Casimir bounds for Cr₁₀ as a pentagonal antiprism

All 10 sites are Cr³⁺ (s = 3/2). H = Σ J Sᵢ·Sⱼ over 20 bonds (model values, cm⁻¹):
J = 16 on 1–2, 1–5, 2–3, 3–4, 4–5, 6–7, 6–10, 7–8, 8–9, 9–10
J = 4 on 1–6, 1–7, 2–7, 2–8, 3–8, 3–9, 4–9, 4–10, 5–6, 5–10
Bound E₀, the lowest of its 1,048,576 energies, by splitting H into solvable pieces.

Bounds are rounded outwards (lower ones down, upper ones up). Gaps, the slack and its shares come from the printed numbers.

If H is a sum of pieces, E₀ is at least the sum of their lowest eigenvalues. S(A) sums the spins on the sites A, so S(A)² = Σ s(s+1) + 2Σ Sᵢ·Sⱼ. Two such spins of sizes a and b, coupled to c (written a ⊗ b → c), have S(A)·S(B) = [c(c+1) − a(a+1) − b(b+1)]/2. Images are under the 20 symmetries generated by (2 5)(3 4)(6 7)(8 10), (1 2)(3 5)(6 8)(9 10) and (1 6 5 10 4 9 3 8 2 7).

Minimizing each bond, E₀ ≥ −10×16×(3/2)×(3/2 + 1) − 10×4×(3/2)×(3/2 + 1) = −750. That would need S₁·S(2,5,6,7) = −4×3.75 = −15, below its minimum −10.5.

A star is a site with some of its neighbours. A linear program shares the couplings among stars:
  2 S₁·S(2,5,6,7) ≥ −2×(3/2)×(6 + 1) = −21 [10 images]
  6 S₁·S(2,5) ≥ −6×(3/2)×(3 + 1) = −36 [10 images]
Pairs in several pieces get their full J: 2×6 + 2×2 = 16 on 1–2; 2×2 = 4 on 1–6 (and pairs equivalent by symmetry). So E₀ ≥ −10×21 − 10×36 = −570. No weights do better: ⟨Sᵢ·Sⱼ⟩ = −3 on 1–2, 1–5, 2–3, 3–4, 4–5, 6–7, 6–10, 7–8, 8–9, 9–10; −2.25 on 1–6, 1–7, 2–7, 2–8, 3–8, 3–9, 4–9, 4–10, 5–6, 5–10 obeys all such inequalities at this energy. But it makes S(1,2,7)² = 11.25 + 2×(−3 − 2×2.25) = −3.75, below its minimum 0.75.

Adding triangles:
  7 S₁·S(2,5) ≥ −7×(3/2)×(3 + 1) = −42 [10 images]
  S(1,2,7)² ≥ (1/2)×(3/2) = 0.75 [10 images]
Pairs in several pieces get their full J: 2×7 + 2 = 16 on 1–2; 2×2 = 4 on 1–6 (and pairs equivalent by symmetry). Subtract the squares' s(s+1) terms, 30×3.75 = 112.5. So E₀ ≥ −10×42 + 10×0.75 − 112.5 = −525. Bicliques such as S(1,6)·S(5,7) gain nothing.

S(A)², S(B)² and S(A)·S(B) commute, so mixed pieces are solvable too, bonded or not:
  (4/13) S(1…5)·S(6…10) + (577/143) S(1…5)² + (577/143) S(6…10)² is least at 1/2 ⊗ 1/2 → 0: (4/13)×(−3/4) + (577/143)×(3/4) + (577/143)×(3/4) = 1665/286
  −(20/13) S₁·S(3,4,8,9,10) + (6/13) S(3,4,8,9,10)² is least at 3/2 ⊗ 5/2 → 4: −(20/13)×(15/4) + (6/13)×(35/4) = −45/26 [10 images]
  (18/13) S₁·S(2,5,9) + (3/13) S(2,5,9)² is least at 3/2 ⊗ 9/2 → 3: (18/13)×(−33/4) + (3/13)×(99/4) = −297/52 [10 images]
  −(456/143) S₁·S(3,4) + (171/143) S(3,4)² is least at 3/2 ⊗ 2 → 7/2: −(456/143)×3 + (171/143)×6 = −342/143 [10 images]
Pairs in several pieces get their full J: 1154/143 + 342/143 + 2×18/13 + 3×12/13 = 16 on 1–2; 1154/143 + 12/13 + 6/13 − 2×20/13 − 2×456/143 = 0 on 1–3; 4×12/13 + 4/13 = 4 on 1–6; 2×12/13 + 2×6/13 + 4/13 − 2×20/13 = 0 on 1–8; 2×18/13 + 4/13 − 2×20/13 = 0 on 1–9 (and pairs equivalent by symmetry). Subtract the squares' s(s+1) terms, (13480/143)×(15/4) = 50550/143. So E₀ ≥ 1665/286 − 10×45/26 − 10×297/52 − 10×342/143 − 50550/143 = −63780/143.

Any state's mean energy bounds E₀ from above. A collinear state with 2, 4, 6, 8 down frustrates 1–5, 1–7, 2–8, 3–9, 5–10, 9–10 and gives −8×36 − 6×9 + 4×9 + 2×36 = −234. In a coupled state Sᵢ acts as gᵢS(A) (projection theorem), with g = 1 at first. Joining A to B adds the energy K times the product S(A)·S(B), where K = Σ J gᵢgⱼ over the bonds between them:
  Align S(1,3) to 3: g = 1/2.
  Align S(6,9) to 3: g = 1/2.
  S₄ with S₅, 3/2 ⊗ 3/2 → 1: product (2 − 3.75 − 3.75)/2 = −2.75, K = 16, energy −44; g scales by 1/2 and 1/2.
  S(6,9) with S₁₀, 3 ⊗ 3/2 → 3/2: product (3.75 − 12 − 3.75)/2 = −6, K = 2×16×(1/2) = 16, energy −96; g scales by (12 − 6)/3.75 = 8/5 and −3/5.
  S₇ with S₈, 3/2 ⊗ 3/2 → 1: product (2 − 3.75 − 3.75)/2 = −2.75, K = 16, energy −44; g scales by 1/2 and 1/2.
  S(6,9,10) with S(7,8), 3/2 ⊗ 1 → 1/2: product (0.75 − 3.75 − 2)/2 = −2.5, K = 2×16×(1/2)×(4/5) = 12.8, energy −32; g scales by (3.75 − 2.5)/0.75 = 5/3 and −2/3.
  S₂ with S(6…10), 3/2 ⊗ 1/2 → 2: product (6 − 3.75 − 0.75)/2 = 0.75, K = 2×4×(−1/3) = −8/3, energy −2; g scales by (3.75 + 0.75)/6 = 3/4 and 1/4.
  S(2,6…10) with S(4,5), 2 ⊗ 1 → 3: product (12 − 6 − 2)/2 = 2, K = 2×4×(1/3)×(1/2) + 2×4×(−1/4)×(1/2) = 1/3, energy 2/3; g scales by (6 + 2)/12 = 2/3 and 1/3.
  S(1,3) with S(2,4…10), 3 ⊗ 3 → 0: product (0 − 12 − 12)/2 = −12, K = 2×16×(1/2)×(1/2) + 2×16×(1/6)×(1/2) + 2×4×(2/9)×(1/2) + 2×4×(−1/18)×(1/2) = 34/3, energy −136.
So E₀ ≤ −2×44 − 96 − 32 − 2 + 2/3 − 136 = −1060/3, with S = 0.

method | certified E₀ | relative gap to −416.78
20 bonds | ≥ −750.00 | 80%
+ 110 stars | ≥ −570.00 | 37%
+ 10 triangles | ≥ −525.00 | 26%
+ 10 bicliques | ≥ −525.00 | 26%
31 pieces as above | ≥ −446.02 | 7.0%
SDP, ⟨O†O⟩ ≥ 0 for O linear in the spins (5 moments, <0.1 s) | ≥ −531.77 | 28%
SDP, O quadratic (76 moments, <0.1 s) | ≥ −426.90 | 2.4%
collinear | ≤ −234.00 | 44%
coupled | ≤ −353.33 | 15%
matrix-product state (80 multiplets kept, S = 0, 1 s) | ≤ −416.78 | 0

Uncertified ⟨Sᵢ·Sⱼ⟩, averaged over images, in the matrix-product state (coupled state in brackets): −2.46 (−2.15) on 1–2, −0.57 (−0.23) on 1–6. The last split's slack, −416.78 + 446.02 = 29.24, divides among its pieces by how far their means in that state (from unrounded correlations) exceed their minima:
piece | mean | minimum | share with images
−(456/143) S₁·S(3,4) + (171/143) S(3,4)² | −1.29 | −342/143 | 38%
−(20/13) S₁·S(3,4,8,9,10) + (6/13) S(3,4,8,9,10)² | −0.82 | −45/26 | 31%
(18/13) S₁·S(2,5,9) + (3/13) S(2,5,9)² | −4.98 | −297/52 | 25%
(4/13) S(1…5)·S(6…10) + (577/143) S(1…5)² + (577/143) S(6…10)² | 7.6 | 1665/286 | 6%